Coupled CH₃ tops in 2,6-dimethylpyridine

In 2,6-dimethylpyridine (SMILES Cc1cccc(C)n1), top 1 is a CH₃ on C and top 2 a CH₃ on C. Let φᵢ be top i's angle from the potential's minimum, right-handed about the bond that points out to it. With pᵢ = −i∂/∂φᵢ, yᵢ = 1 − cos 3φᵢ and sᵢ = sin 3φᵢ, the model on the torus is, in cm⁻¹,

H = 5.37p₁² + 5.37p₂² − 0.14p₁p₂ + 44y₁ + 44y₂ + 7y₁y₂ − 2s₁s₂.

The potential was fitted to MP2/def2-TZVP energies of relaxed structures (rms error 9 cm⁻¹), and the kinetic terms come from the moments of inertia; the rounded numbers define H. Each pᵢ is conserved modulo 3. Let E(σ₁,σ₂) be the lowest level with pᵢ ≡ σᵢ, and bound E(0,0), E(1,0), E(1,1) and E(1,−1) well enough to order them. All claims are about this model, not about experiment.

Bounds, including derived ones and the separated tops' levels, are rounded outwards (lower ones down, upper ones up), unless marked ≈. The percentage comes from the printed numbers.

First separate the tops, using −0.14p₁p₂ ≥ −0.07(p₁² + p₂²), 7y₁y₂ ≥ 0 and −2s₁s₂ ≥ −(s₁² + s₂²). Then H ≥ h₁ + h₂, with h₁ = 5.3p₁² + 44y₁ − s₁² and h₂ the same for top 2. Plane waves with a bounded tail give their two lowest levels from below: h₁ has 27.756 and 87.625 for σ = 0, and 29.017 and 73.823 for σ = ±1. The sum of the two tops' lowest levels bounds a sector's lowest level. The smaller sum with one top excited, β, bounds its next level.

sector | separable bound | β
(0,0) | 55.512 | 115.381
(1,0) | 56.773 | 101.579
(1,1) | 58.034 | 102.84
(1,−1) | 58.034 | 102.84

Against the upper bound E(0,0) ≤ 57.7411266 found below, this is 2.23 too low (3.9% of E(0,0), in 300 ms), whereas the product state closest to the last Ritz vector below gives E(0,0) ≤ 57.758, 0.017 higher. Switching on one coupling at a time (uncertified), −0.14p₁p₂ moves the level by −0.00058 and leaves a slack of 0.27; 7y₁y₂ moves the level by 1.1 and leaves a slack of 1.1; −2s₁s₂ moves the level by −0.0055 and leaves a slack of 0.84.

In waves with pᵢ = σᵢ + 3kᵢ, the diagonal is the kinetic energy plus 95, and the elements for a step in (p₁, p₂) are −25.5 for ±(3, 0), −25.5 for ±(0, 3), 2.25 for ±(3, 3) and 1.25 for ±(3, −3). Keep |kᵢ| ≤ M. The Ritz vector's mean and variance, evaluated exactly, go into Temple's inequality with β. In the table it first beats the separable bound at M = 2, where it is 57.74772 − 2.9739/(115.381 − 57.74772) ≈ 57.6961 for E(0,0). Differences between sectors are taken before the levels' bounds are rounded.

M | E(0,0) | E(1,0) − E(0,0) | E(1,1) − E(1,−1) | time
1 | [54.7, 58.9] | [−6, 6] | [−9, 9] | 8 ms
2 | [57.696, 57.748] | [1.04, 1.23] | [−0.20, 0.19] | 10 ms
3 | [57.74099, 57.74114] | [1.1662, 1.1670] | [−0.0062, −0.0045] | 20 ms
4 | [57.7411264, 57.7411266] | [1.1667, 1.1668] | [−0.0053728, −0.0053706] | 40 ms

The sign of E(1,0) − E(0,0) is fixed at M = 2 and the sign of E(1,1) − E(1,−1) is fixed at M = 3. The last row's bounds also put E(1,1) − E(1,0) in [1.1777, 1.1778], so the order in 2,6-dimethylpyridine is E(0,0) < E(1,0) < E(1,1) < E(1,−1). The splitting E(1,0) − E(0,0) is 34.976 to 34.980 GHz. For independent tops the splittings would add; here the mean of E(1,±1) departs from that by an amount in [0.0135, 0.0136]. Alone, and uncertified, −0.14p₁p₂ would make E(1,1) − E(1,−1) equal to −0.0069, and −2s₁s₂ to 5.6×10⁻⁸.

Gaps and ratios use the printed bounds unless stated. Intermediate decimals and uncertified values are each rounded from full precision. The conclusions use the row M = 4.